Exactly solvable pieces for the spin-1/2 Heisenberg model on a bond-depleted square lattice, J = (1, 1, 1)

Spins 1/2 sit on an infinite square lattice with 1/9 of its bonds removed. Its 2D cell has nine sites (A1 to A4, B, C1 to C4), and A3(1,0) is A3 shifted by (1,0) cells. Each cell's 16 bonds form three symmetry classes:
class 1, J₁ = 1: A1–A2, A1–A3(1,0), A2–A4(1,0), A3–A4 (making squares)
class 2, J₂ = 1: A1–C1, A1–C2, A2–C2(0,1), A2–C3, A3–C1, A3–C4, A4–C3, A4–C4(0,1) (making octagons)
class 3, J₃ = 1: B–C1, B–C2, B–C3(0,−1), B–C4 (making four-arm stars)
H = Σ J Sᵢ·Sⱼ counts each bond once, with ħ = 1. Bound the ground-state energy per site, e.

Decimal bounds are rounded outwards (lower ones down, upper ones up). Gaps and percentages come from the printed numbers.

Let cₖ be the mean of ⟨S·S⟩ over class k. The classes have 4/9, 8/9 and 4/9 bonds per site, so e = (4/9)c₁ + (8/9)c₂ + (4/9)c₃. An operator inequality on a small piece, averaged over its symmetry copies, constrains c₁, c₂ and c₃ in any state. Minimizing e under such constraints gives a lower bound. A piece's sites are numbered as listed, and a sum of spins shares its letter with its quantum number.

Single bonds allow −3/4 ≤ c₁, c₂, c₃ ≤ 1/4, so e ≥ −4/3, with the optimum c = (−3/4, −3/4, −3/4).

Stars.
(a) On the three-arm star {C1, A1, A3, B}, K = S₂+S₃+S₄ and T = S₁+K give S₁·K = (1/2)T(T+1) − (1/2)K(K+1) − 3/8, with minimum −5/4 at (K, T) = (3/2, 1) (next −3/4 at (1/2, 0), then 1/4 at (1/2, 1)). Its bonds 1–2, 1–3 (class 2) and 1–4 (class 3) give 2c₂ + c₃ ≥ −5/4, which the last optimum's −9/4 violates.
(b) On the four-arm star {A1, A2, C1, C2, A3(1,0)}, K = S₂+S₃+S₄+S₅ and T = S₁+K give S₁·K = (1/2)T(T+1) − (1/2)K(K+1) − 3/8, with minimum −3/2 at (K, T) = (2, 3/2) (next −1 at (1, 1/2), then 0 at (0, 1/2)). Its bonds 1–2, 1–5 (class 1) and 1–3, 1–4 (class 2) give 2c₁ + 2c₂ ≥ −3/2, which the last optimum's −3 violates.
(c) The four-arm star {B, C1, C2, C4, C3(0,−1)} has the levels of (b). Its four bonds of class 3 give 4c₃ ≥ −3/2, which the last optimum's −3 violates.
By (a), (b) and (c), e = (2/9)(2c₂ + c₃) + (2/9)(2c₁ + 2c₂) + (1/18)(4c₃) ≥ −5/18 − 1/3 − 1/12 = −25/36, now at c = (−5/16, −7/16, −3/8).

Complete multipartite pieces.
(d) On the square {A1, B, C1, C2} (opposite corners first), K = S₁+S₂, L = S₃+S₄ and T = K+L give K·L = (1/2)T(T+1) − (1/2)L(L+1) − (1/2)K(K+1), with minimum −2 at (K, L, T) = (1, 1, 0) (next −1 at (1, 1, 1)). Its bonds 1–3, 1–4 (class 2) and 2–3, 2–4 (class 3) give 2c₂ + 2c₃ ≥ −2, which the last optimum's −13/8 satisfies.
They gain nothing, as c = (−5/16, −7/16, −3/8) still satisfies both inequalities kept for these pieces. The other is 4c₁ ≥ −2, from equal weights on the square {A1, A4(1,0), A2, A3(1,0)} (opposite corners first).

Trial states give upper bounds.
Put A2, A4, C1, C2 and C4 down and A1, A3, B and C3 up, reversing with each step along the first or second axis. Then 4 of 4, 8 of 8 and 4 of 4 bonds are antiparallel, so c = (−1/4, −1/4, −1/4) and e ≤ −4/9 < −0.4444.
On each antiparallel bond, with i up and j down, now apply exp(−2iθ SˣᵢSʸⱼ), and write s = sin θ, u = cos θ. These gates commute, and a partner of spin S shortens a site's mean spin by u^(2S). Summing 2S over a site's partners gives m = 4 (A1, A2, A3, A4, B) and 3 (C1, C2, C3, C4). With g = uᵐ⁻¹, a gated bond's ⟨S·S⟩ is multiplied by gᵢgⱼ + s(gᵢ + gⱼ):
  c₁ = −(1/4)u⁶ − (1/2)su³
  c₂ = −(1/4)u⁵ − (1/4)su² − (1/4)su³
  c₃ = −(1/4)u⁵ − (1/4)su² − (1/4)su³
At s = 0.29, c ≈ (−0.31918, −0.33066, −0.33066) and e ≤ −0.5827.
Or isolate the square {A1, B, C1, C2}, the two-arm star {C3, A2, A4} and the bond {A3, C4}, repeated in every cell. Rotation-averaged ground states make all other bonds vanish. On {A1, B, C1, C2}, the levels are those of (d). On {C3, A2, A4}, K = S₂+S₃ and T = S₁+K give S₁·K = (1/2)T(T+1) − (1/2)K(K+1) − 3/8, with minimum −1 at (K, T) = (1, 1/2). So e ≤ (−2 − 1 − 3/4)/9 = −5/12 < −0.4166.

Each row keeps the pieces above it, except in the last column. Gaps run from the exact fractions above to the −0.5827 of the gated state, relative to its magnitude.
pieces added | inequalities kept for these pieces (the strongest for each left side) | e ≥ | gap | e ≥ from these and single bonds
single bonds | 6 | −1.3334 | 129% | −1.3334
stars | 8 | −0.6945 | 19% | −0.6945
complete multipartite pieces | 2 | −0.6945 | 19% | −1.0000
The last column also rests on:
  for complete multipartite pieces, e = (4/9)c₂ + (2/9)(2c₂ + 2c₃) + (1/9)(4c₁) ≥ −1/3 − 4/9 − 2/9 = −1
Of the inequalities kept in all rows together, five aren't printed above, as no bound in the table needs them.

So −0.6945 ≤ e ≤ −0.5827. The gated state leaves slack 0.2580 in (a), 0.2003 in (b) and 0.1774 in (c). Multiplied by 2/9, 2/9 and 1/18, that is 51%, 40% and 9% of the gap of 0.1118. With e ≤ −0.5827, single bonds and the lettered inequalities force −0.564 ≤ c₁ ≤ −0.061; −0.689 ≤ c₂ ≤ −0.186; −0.375 ≤ c₃ ≤ 0.128.

Varying J₃ alone also uses:
  c₁ + 2c₂ ≥ −5/4, from equal weights on the three-arm star {A1, A2, C1, C2}
The bound is then a broken line:
J₃ | optimal c | e ≥
0 to 1/2 | (−1/4, −1/2, −1/4) | −5/9 − (1/9)J₃
1/2 to 2 | (−5/16, −7/16, −3/8) | −19/36 − (1/6)J₃